Exactly solvable pieces for the mixed-spin (3/2, 1/2) Heisenberg model on a bond-depleted diamond lattice, J = (1, 1, 1)

Spins 3/2 (A sites) and 1/2 (B sites) sit on an infinite diamond lattice with 3/16 of its bonds removed. Its 3D cell has eight sites (A1, A2, B1 to B6), and B3(0,−1,−1) is B3 shifted by (0,−1,−1) cells. Each cell's 13 bonds form three symmetry classes:
class 1, J₁ = 1: A1–B2, A1–B3, A1–B6, A2–B1, A2–B4, A2–B5 (making three-arm stars)
class 2, J₂ = 1: B1–B2, B1–B3(0,−1,−1), B2–B5(1,0,1), B3–B4(1,0,1), B4–B6, B5–B6(0,−1,−1) (making hexagons)
class 3, J₃ = 1: A1–A2(0,0,1) (making dimers)
H = Σ J Sᵢ·Sⱼ counts each bond once, with ħ = 1. Bound the ground-state energy per site, e.

Decimal bounds are rounded outwards (lower ones down, upper ones up). Gaps and percentages come from the printed numbers.

Let cₖ be the mean of ⟨S·S⟩ over class k. The classes have 3/4, 3/4 and 1/8 bonds per site, so e = (3/4)c₁ + (3/4)c₂ + (1/8)c₃. An operator inequality on a small piece, averaged over its symmetry copies, constrains c₁, c₂ and c₃ in any state. Minimizing e under such constraints gives a lower bound. A piece's sites are numbered as listed, and a sum of spins shares its letter with its quantum number.

Single bonds allow −5/4 ≤ c₁ ≤ 3/4 for spins 1/2 and 3/2, −3/4 ≤ c₂ ≤ 1/4 for spins 1/2 and 1/2 and −15/4 ≤ c₃ ≤ 9/4 for spins 3/2 and 3/2, so e ≥ −63/32, with the optimum c = (−5/4, −3/4, −15/4).

Stars.
(a) On the three-arm star {B1, B2, B3(0,−1,−1), A2}, K = S₂+S₃+S₄ and T = S₁+K give S₁·K = (1/2)T(T+1) − (1/2)K(K+1) − 3/8, with minimum −7/4 at (K, T) = (5/2, 2) (next −5/4 at (3/2, 1), then −3/4 at (1/2, 0)). Its bonds 1–4 (class 1) and 1–2, 1–3 (class 2) give c₁ + 2c₂ ≥ −7/4, which the last optimum's −11/4 violates.
(b) On the four-arm star {A1, B2, B3, B6, A2(0,0,1)}, K = S₂+S₃+S₄+S₅ and T = S₁+K give S₁·K = (1/2)T(T+1) − (1/2)K(K+1) − 15/8, with minimum −6 at (K, T) = (3, 3/2) (next −9/2 at (2, 1/2), then −7/2 at (3, 5/2)). Its bonds 1–2, 1–3, 1–4 (class 1) and 1–5 (class 3) give 3c₁ + c₃ ≥ −6, which the last optimum's −15/2 violates.
By (a) and (b), e = (3/8)(c₁ + 2c₂) + (1/8)(3c₁ + c₃) ≥ −21/32 − 3/4 = −45/32, now at c = (−3/4, −1/2, −15/4).

Trial states give upper bounds.
Put A2, B2, B3 and B6 down and A1, B1, B4 and B5 up in every cell. Then 6 of 6, 6 of 6 and 1 of 1 bonds are antiparallel, so c = (−3/4, −1/4, −9/4) and e ≤ −33/32 = −1.03125.
On each antiparallel bond, with i up and j down, now apply exp(−2iθ SˣᵢSʸⱼ), and write s = sin θ, u = cos θ. These gates commute, and a partner of spin S shortens a site's mean spin by u^(2S). Summing 2S over a site's partners gives m = 6 (A1, A2) and 5 (B1, B2, B3, B4, B5, B6). With g = uᵐ⁻¹, a gated bond's ⟨S·S⟩ is multiplied by gᵢgⱼ + s(gᵢ + gⱼ):
  c₁ = −(3/4)u⁹ − (3/4)su⁴ − (3/4)su⁵
  c₂ = −(1/4)u⁸ − (1/2)su⁴
  c₃ = −(9/4)u¹⁰ − (9/2)su⁵
At s = 0.19, c ≈ (−0.8980, −0.3041, −2.6521) and e ≤ −1.2330.
Or isolate the three-arm stars {A1, B2, B3, B6} and {A2, B1, B4, B5}, repeated in every cell. Rotation-averaged ground states make all other bonds vanish. On {A1, B2, B3, B6}, K = S₂+S₃+S₄ and T = S₁+K give S₁·K = (1/2)T(T+1) − (1/2)K(K+1) − 15/8, with minimum −15/4 at (K, T) = (3/2, 0). So e ≤ (−2 × 15/4)/8 = −15/16 = −0.9375.

Each row keeps the pieces above it, except in the last column. Gaps run from the exact fractions above to the −1.2330 of the gated state, relative to its magnitude.
pieces added | inequalities kept for these pieces (the strongest for each left side) | e ≥ | gap | e ≥ from these and single bonds
single bonds | 6 | −1.9688 | 60% | −1.9688
stars | 7 | −1.4063 | 14% | −1.4063
Of the inequalities kept in all rows together, five aren't printed above, as no bound in the table needs them.

So −1.4063 ≤ e ≤ −1.2330. The gated state leaves slack 0.2438 in (a) and 0.6539 in (b). Multiplied by 3/8 and 1/8, that is 53% and 47% of the gap of 0.1733. With e ≤ −1.2330, the inequalities above force c₁ ≤ −0.288; −0.731 ≤ c₂ ≤ −0.019; c₃ ≤ −0.864.

Varying J₃ alone needs no new inequality. The bound is then a broken line:
J₃ | optimal c | e ≥
0 to 1 | (−5/4, −1/4, −9/4) | −9/8 − (9/32)J₃
1 to 2 | (−3/4, −1/2, −15/4) | −15/16 − (15/32)J₃